At which order in the interaction does each density-matrix bound fail? CSe, (10e, 8o)

The bond length is set to 1.67 Å. H is the Coulomb Hamiltonian of 10 electrons in the 8 active orbitals of a ¹A₁ CASSCF/def2-SVP solution, with 15 inner orbitals (8 a₁, 1 a₂, 3 b₁, 3 b₂) kept full. The orbitals listed are the canonical Hartree–Fock orbitals of this H. This finite model is defined by its integrals in double precision, and its lower bounds say nothing about the continuum.

Orbitals (C2v labels; main atomic weights):
1 (a₁): σ; Se 4s 50%, C 2s 31%
2 (a₁): mixed σ; Se 4s 35%, C 2s 33%, Se 4p 30%
3 (a₁): σ; C 2p 54%, Se 4p 20%
4 (b₁), 5 (b₂): π; Se 4p 72%, C 2p 27%
6 (b₁), 7 (b₂): π*; C 2p 72%, Se 4p 27%
8 (a₁): σ*; Se 4p 41%, C 2p 28%

The determinant Φ with occupations |22222000⟩ lies at −2437.2794 hartree. E is H's lowest singlet eigenvalue, in millihartree (mEh) from there, and −E will be called the correlation energy. Now let F be Φ's Fock operator and H(λ) = F + λ(H − F), with integrals again in double precision. E(λ) is its lowest singlet eigenvalue minus ⟨Φ|H(λ)|Φ⟩. How do the lower bounds on E(λ)/λ² depend on λ?

Energy bounds are rounded outwards (lower ones down, upper ones up). The gaps and percentages that follow come from the printed numbers.

⟨H⟩ is linear in the one- and two-electron density matrices (the moments), so its minimum under conditions that every state obeys is a lower bound, here certified in interval arithmetic. The minimizing moments are called the optimum. With annihilators a, occupations n = a†a and their total N, ⟨B†B⟩ ≥ 0 for any linear combination B of monomials aa (D), a†a† (Q) or a†a (G). For aaa (T1) or a†aa (T2), the three-electron terms cancel in ⟨B†B + BB†⟩ ≥ 0. The moments are spin-invariant, and obey the sum rules ⟨X(N − 10)⟩ = ⟨XS_z⟩ = 0 for X = 1 or a†a.

The orbital energies are −1040, −666, −448, −423, −423, 104, 104, 425 mEh. As λ → 0, E/λ² tends to the MP2 energy. In it, moving electrons i,j → a,b gives −c(x² + y² − xy)/Δ, with the repulsion integrals x = (i,a|j,b) and y = (i,b|j,a), the rise Δ in orbital energies, and c = 1, 2 or 4 orderings of the indices. The largest terms are:
4,5 → 6,7: (4,6|5,7) = 83 and (4,7|5,6) = 10, so −4×(83² + 10² − 83×10)/1054 = −23.4
3,5 → 7,8: (3,7|5,8) = 1 and (3,8|5,7) = 64, so −4×(1² + 64² − 1×64)/1400 = −11.5
3,4 → 6,8: (3,6|4,8) = 1 and (3,8|4,6) = 64, so −4×(1² + 64² − 1×64)/1400 = −11.5
5,5 → 7,7: (5,7|5,7) = 104, so −104²/1054 = −10.3
4,4 → 6,6: (4,6|4,6) = 104, so −104²/1054 = −10.3
1,4 → 6,8: (1,6|4,8) = 17 and (1,8|4,6) = 51, so −4×(17² + 51² − 17×51)/1992 = −4.1
1,5 → 7,8: (1,7|5,8) = 17 and (1,8|5,7) = 51, so −4×(17² + 51² − 17×51)/1992 = −4.1
From unrounded integrals, all terms add up to −100.76 (uncertified).

Bounds on E/λ², from above by the numerically exact full-CI state Ψ, with each gap as a share of that correlation energy. Pauli caps each spin orbital at one electron, and – was not solved. At λ = 2, the lowest state is no longer one that resembles Φ.
λ | weight of Φ | upper | D+Pauli | DQ | DG | DQG | DQG+T1 | DQG+T1+T2
1/32 | 0.99993 | −100.675 | −76548 (75935%) | −452 (349%) | −120.07 (19%) | −102.87 (2.2%) | −102.177 (1.5%) | –
1/16 | 0.99970 | −100.623 | −39197 (38854%) | −455 (352%) | −120.34 (20%) | −102.87 (2.2%) | −102.155 (1.5%) | –
1/8 | 0.9988 | −100.6073 | −20700 (20475%) | −464 (361%) | −121.1 (20%) | −103.01 (2.4%) | −102.227 (1.6%) | −100.6103 (0.0030%)
1/4 | 0.9951 | −100.8942 | −11529 (11327%) | −484 (380%) | −123.1 (22%) | −103.79 (2.9%) | −102.800 (1.9%) | −100.9121 (0.018%)
1/2 | 0.9794 | −102.6117 | −7177 (6894%) | −540 (426%) | −129.7 (26%) | −107.14 (4.4%) | −105.51 (2.8%) | −102.7215 (0.11%)
1 | 0.896 | −110.894 | −4656 (4099%) | −667 (501%) | −156.4 (41%) | −121.65 (9.7%) | −118.16 (6.6%) | −111.712 (0.74%)
2 | 0.000 | −202.6 | −2807 (1285%) | −793 (291%) | −315.6 (56%) | −249.9 (23%) | −243.6 (20%) | −228.3 (13%)
−1/2 | 0.9750 | −108.634 | −11086 (10105%) | −428 (294%) | −127.56 (17%) | −113.15 (4.2%) | −111.93 (3.0%) | −108.840 (0.19%)
−1 | 0.709 | −157.80 | −6293 (3888%) | −455 (188%) | −190.1 (20%) | −172.88 (9.6%) | −170.92 (8.3%) | −160.05 (1.4%)
seconds at λ = 1 | – | – | 0.05 | 0.06 | 0.1 | 0.1 | 0.3 | 1.8

If a gap in E goes as λᵖ, then doubling λ multiplies the gap in E/λ² by 2ᵖ⁻².
conditions | λ | p
D+Pauli | 1/32 to 1/16 | 2 + log₂(39096.377/76447.325) = 1.0
DQ | 1/32 to 1/16 | 2 + log₂(354.377/351.325) = 2.0
DG | 1/32 to 1/16 | 2 + log₂(19.717/19.395) = 2.0
DQG | 1/32 to 1/16 | 2 + log₂(2.247/2.195) = 2.0
DQG+T1 | 1/32 to 1/16 | 2 + log₂(1.532/1.502) = 2.0
DQG+T1+T2 | 1/8 to 1/4 | 2 + log₂(0.0179/0.0030) = 4.6
To judge by these couplings: D+Pauli fails already at first order; DQ, DG, DQG and DQG+T1 get the second-order (MP2) term wrong; DQG+T1+T2 has an error that falls much faster than λ².

An eigenvalue is the least value of a condition's mean square over B with coefficients of norm 1. These are uncertified, like the moments below (– if above −10⁻⁵).
λ | 1/8 | 1/4 | 1/2 | 1 | 2 | −1/2 | −1
G at the DQ optimum | −0.039 | −0.16 | −0.56 | −1.5 | −2.0 | −0.37 | −0.87
T1 at the DQG optimum | −0.00003 | −0.00018 | −0.0010 | −0.0098 | −0.092 | −0.00051 | −0.0035
T2 at the DQG optimum | −0.00007 | −0.00039 | −0.0023 | −0.018 | −0.14 | −0.00088 | −0.014

At λ = 1/4, the DQ optimum violates G, for example on orbitals 4, 5 [π] and 6, 7 [π*]. Take B₁ = a†₇↑a₅↑, B₂ = a†₆↓a₄↓ and B₃ = a†₄↑a₆↑.
rounded mean of | Ψ | DQ
B₁†B₁ = n₅↑(1−n₇↑) = n₅↑ − n₅↑n₇↑ | 0.998 | 0.992
B₂†B₂ = n₄↓(1−n₆↓) = n₄↓ − n₄↓n₆↓ | 0.998 | 0.992
B₃†B₃ = (1−n₄↑)n₆↑ = n₆↑ − n₄↑n₆↑ | 0.002 | 0.008
B₁†B₂ = a†₅↑a₇↑a†₆↓a₄↓ = −a†₅↑a†₆↓a₇↑a₄↓ | 0.001 | 0.000
B₁†B₃ = a†₅↑a₇↑a†₄↑a₆↑ = a†₄↑a†₅↑a₇↑a₆↑ | −0.016 | −0.086
B₂†B₃ = a†₄↓a₆↓a†₄↑a₆↑ = a†₄↑a†₄↓a₆↓a₆↑ | −0.025 | −0.090
For B = B₁ + B₂ + 8B₃, the last column gives ⟨B†B⟩ = 0.992 + 0.992 + 64×0.008 + 2×0.000 − 16×0.086 − 16×0.090 = −0.320, against 1.470 in Ψ.

At λ = 1/4, the DQG optimum violates T1, for example on orbitals 1 [σ], 2 [mixed σ], 3 [σ], 4 [π] and 8 [σ*]. Take B₁ = a₈↑a₄↑a₂↑, B₂ = a₈↑a₄↑a₁↑ and B₃ = a₈↑a₄↑a₃↑ (braces are anticommutators).
rounded mean of | Ψ | DQG
{B₁†, B₁} = n₂↑n₄↑n₈↑ + (1−n₂↑)(1−n₄↑)(1−n₈↑) = 1 − n₂↑ − n₄↑ − n₈↑ + n₂↑n₄↑ + n₂↑n₈↑ + n₄↑n₈↑ | 0.000713 | 0.000708
{B₂†, B₂} = n₁↑n₄↑n₈↑ + (1−n₁↑)(1−n₄↑)(1−n₈↑) | 0.000679 | 0.000656
{B₃†, B₃} = n₃↑n₄↑n₈↑ + (1−n₃↑)(1−n₄↑)(1−n₈↑) | 0.000313 | 0.000315
{B₁†, B₂} = [n₄↑n₈↑ − (1−n₄↑)(1−n₈↑)]a†₂↑a₁↑ = −(1 − n₄↑ − n₈↑)a†₂↑a₁↑ | −0.000117 | −0.000100
{B₁†, B₃} = [n₄↑n₈↑ − (1−n₄↑)(1−n₈↑)]a†₂↑a₃↑ = −(1 − n₄↑ − n₈↑)a†₂↑a₃↑ | −0.000238 | −0.000329
{B₂†, B₃} = [n₄↑n₈↑ − (1−n₄↑)(1−n₈↑)]a†₁↑a₃↑ = −(1 − n₄↑ − n₈↑)a†₁↑a₃↑ | −0.000274 | −0.000329
For B = B₁ + B₂ + 2B₃, the last column gives ⟨B†B + BB†⟩ = 0.000708 + 0.000656 + 4×0.000315 − 2×0.000100 − 4×0.000329 − 4×0.000329 = −0.000208, against 0.000362 in Ψ.

At λ = 1/4, the DQG optimum violates T2, for example on orbitals 2 [mixed σ], 3 [σ] and 8 [σ*]. Take B₁ = a†₂↓a₈↑a₃↑ and B₂ = a†₂↓a₈↑a₂↑.
rounded mean of | Ψ | DQG
{B₁†, B₁} = (1−n₂↓)n₃↑n₈↑ + n₂↓(1−n₃↑)(1−n₈↑) = n₂↓ − n₂↓n₃↑ − n₂↓n₈↑ + n₃↑n₈↑ | 0.00018 | 0.00023
{B₂†, B₂} = n₂↑(1−n₂↓)n₈↑ + (1−n₂↑)n₂↓(1−n₈↑) | 0.00006 | 0.00001
{B₁†, B₂} = [(1−n₂↓)n₈↑ − n₂↓(1−n₈↑)]a†₃↑a₂↑ = −(n₂↓ − n₈↑)a†₃↑a₂↑ | −0.00010 | −0.00019
In the last column the cross term's size exceeds the Cauchy–Schwarz limit √(0.00023×0.00001) = 0.00005. For B = B₁ + B₂, ⟨B†B + BB†⟩ = 0.00023 + 0.00001 − 2×0.00019 = −0.00014, against 0.00004 in Ψ.

At λ = 2, the DQ optimum violates G, for example on orbitals 4 [π] and 6 [π*]. Take B₁ = a†₄↑a₆↓ and B₂ = a†₆↑a₄↓.
rounded mean of | Ψ | DQ
B₁†B₁ = (1−n₄↑)n₆↓ = n₆↓ − n₄↑n₆↓ | 0.246 | −0.142
B₂†B₂ = n₄↓(1−n₆↑) = n₄↓ − n₄↓n₆↑ | 0.254 | −0.142
B₁†B₂ = a†₆↓a₄↑a†₆↑a₄↓ = −a†₆↑a†₆↓a₄↓a₄↑ | 0.000 | 0.543
The last column's −0.142 for B₁ is already impossible, and the cross term makes it worse. For B = B₁ − B₂, ⟨B†B⟩ = −0.142 − 0.142 − 2×0.543 = −1.370, against 0.500 in Ψ.

At λ = −1, the DG optimum violates Q, for example on orbitals 4 [π] and 6 [π*]. For B = a†₄↑a†₆↑, B†B = (1−n₄↑)(1−n₆↑) = 1 − n₄↑ − n₆↑ + n₄↑n₆↑ has the rounded mean 0.000 in Ψ, but −0.007 in that optimum.

The DQ gap is 12 times the DG gap with repulsion (λ = 1), and 9.2 times it with attraction (λ = −1).